Stability against breakup of charges (+3, +1, −2, −1, −1) of masses (10, 10, 10, 2, 1) in a plane

Five point charges move in a continuous plane, with H = Σ pᵢ²/2mᵢ + Σᵢ<ⱼ qᵢqⱼ/rᵢⱼ and ħ = 1. Particles 1 to 5 have charges +3, +1, −2, −1, −1 and masses 10, 10, 10, 2, 1. E is the bottom of the spectrum, at zero total momentum. Labels such as 13 name groups of particles. Is there a bound state, and by how much?

All bounds are rounded outwards (lower ones down, upper ones up). Percentages come from the printed numbers and, except the first trial function's, are rounded down.

By the HVZ theorem the continuum starts at the lowest breakup into two fragments. A trial energy proves binding only against lower bounds on those. A fragment with no attraction counts as 0, and a pair with attraction −g/r and ν = 1/mᵢ + 1/mⱼ has −2g²/ν. Triples are bounded below by a verified local energy (Barta) or by their pairs, and quadruples by a splitting into triples. Upper bounds come from Gaussians or from their own breakups. Rounded outwards:
13: g = 6, ν = 0.2, energy −360
14: g = 3, ν = 0.6, energy −30
15: g = 3, ν = 1.1, energy [−16.37, −16.36]
23: g = 2, ν = 0.2, energy −40
24: g = 1, ν = 0.6, energy [−3.34, −3.33]
25: g = 1, ν = 1.1, energy [−1.82, −1.81]
123: [−360.55, −360.00], not shown to be below its pair 13
124: [−30.05, −30.00], not shown to be below its pair 14
125: [−16.40, −16.36], not shown to be below its pair 15
134: [−365.55, −363.85], at least 1.0% below its pair 13
135: [−363.15, −361.94], at least 0.53% below its pair 13
145: [−39.04, −38.92], at least 29% below its pair 14
234: [−40.06, −40.00], not shown to be below its pair 23
235: [−40.06, −40.00], not shown to be below its pair 23
245: [−3.35, −3.33], not shown to be below its pair 24
1234: [−366.88, −364.32]
1235: [−364.39, −362.30]
1245: [−39.12, −38.92]
1345: [−365.70, −363.85]
2345: [−40.06, −40.00]

The breakups are:
fragments | their charges | energy
134 + 25 | 0, 0 | [−367.37, −365.66]
135 + 24 | 0, 0 | [−366.49, −365.27]
1234 + 5 | +1, −1 | [−366.88, −364.32]
1345 + 2 | −1, +1 | [−365.70, −363.85]
245 + 13 | −1, +1 | [−363.35, −363.33]
1235 + 4 | +1, −1 | [−364.39, −362.30]
123 + 45 | +2, −2 | [−360.55, −360.00]
145 + 23 | +1, −1 | [−79.04, −78.92]
235 + 14 | −2, +2 | [−70.06, −70.00]
234 + 15 | −2, +2 | [−56.43, −56.36]
2345 + 1 | −3, +3 | [−40.06, −40.00]
1245 + 3 | +2, −2 | [−39.12, −38.92]
124 + 35 | +3, −3 | [−30.05, −30.00]
125 + 34 | +3, −3 | [−16.40, −16.36]
345 + 12 | −4, +4 | 0
The threshold is in [−367.37, −365.66].

A first trial function is exp(−Σ aᵢⱼrᵢⱼ²), with a₁₃ = 1400, a₁₄ = 4.7, a₁₅ = 0.079, a₂₃ = 1.1, a₂₄ = 0.18, a₂₅ = 1.3 and the rest zero. Its kinetic energy is Σaν ≈ (1400 × 0.2 + 4.7 × 0.6 + 0.079 × 1.1 + 1.1 × 0.2 + 0.18 × 0.6 + 1.3 × 1.1) ≈ 285. Each ⟨1/r⟩ is √(2π/Ω), where Ω is the pair's resistance in a network of conductances aᵢⱼ: Ω₁₂ = 0.7424, Ω₁₃ = 7.142×10⁻⁴, Ω₁₄ = 0.2059, Ω₁₅ = 1.385, Ω₂₃ = 0.7420, Ω₂₄ = 0.8936, Ω₂₅ = 0.7276, Ω₃₄ = 0.2066, Ω₃₅ = 1.385, Ω₄₅ = 1.539. The potential energy is 3 × 2.909 − 6 × 93.80 − 3 × 5.524 − 3 × 2.130 − 2 × 2.910 − 2.652 − 2.939 + 2 × 5.515 + 2 × 2.130 + 2.021 ≈ −571. The total, about −286, is 22% short of −367.37.

Sums of such Gaussians, with every aᵢⱼ locally optimized as a random search adds terms, under a growing cap on their widths, give in ball arithmetic the upper bounds U. Margins are relative, and rounded down.
Gaussians | U | margin below −367.37 | below −365.66 (no proof) | seconds
1 | −286 | −22.2% | −21.8% | 0.08
4 | −362 | −1.47% | −1.01% | 0.4
12 | −364 | −0.918% | −0.454% | 1.1
35 | −365.20 | −0.591% | −0.126% | 2.1
100 | −365.84 | −0.417% | 0.0492% | 4.6
300 | −366.37 | −0.273% | 0.194% | 21

The best U is 0.71 below the fragments' own upper bound, but two upper bounds prove nothing. Binding stays unproved until 134 + 25 and 135 + 24 can be shown to lie above −366.37. A separate splitting of H into triples gives E ≥ −371.6, so the binding energy is at most 5.94.

In the last trial state (⟨1/r⟩ is rounded so as to raise the energy, and ⟨r⟩ is uncertified):
pairs | qᵢqⱼ | ⟨1/r⟩ | ⟨r⟩ | ⟨r⟩ of the pair alone
12 | +3 | 2.8805 | 0.460 | –
13 | −6 | 119.92 | 0.0167 | 0.0167
14 | −3 | 6.3936 | 0.326 | 0.100
15 | −3 | 3.3106 | 0.576 | 0.183
23 | −2 | 2.8925 | 0.460 | 0.0500
24 | −1 | 5.0168 | 0.399 | 0.300
25 | −1 | 3.3851 | 0.561 | 0.550
34 | +2 | 6.2389 | 0.326 | –
35 | +2 | 3.2848 | 0.576 | –
45 | +1 | 2.4336 | 0.659 | –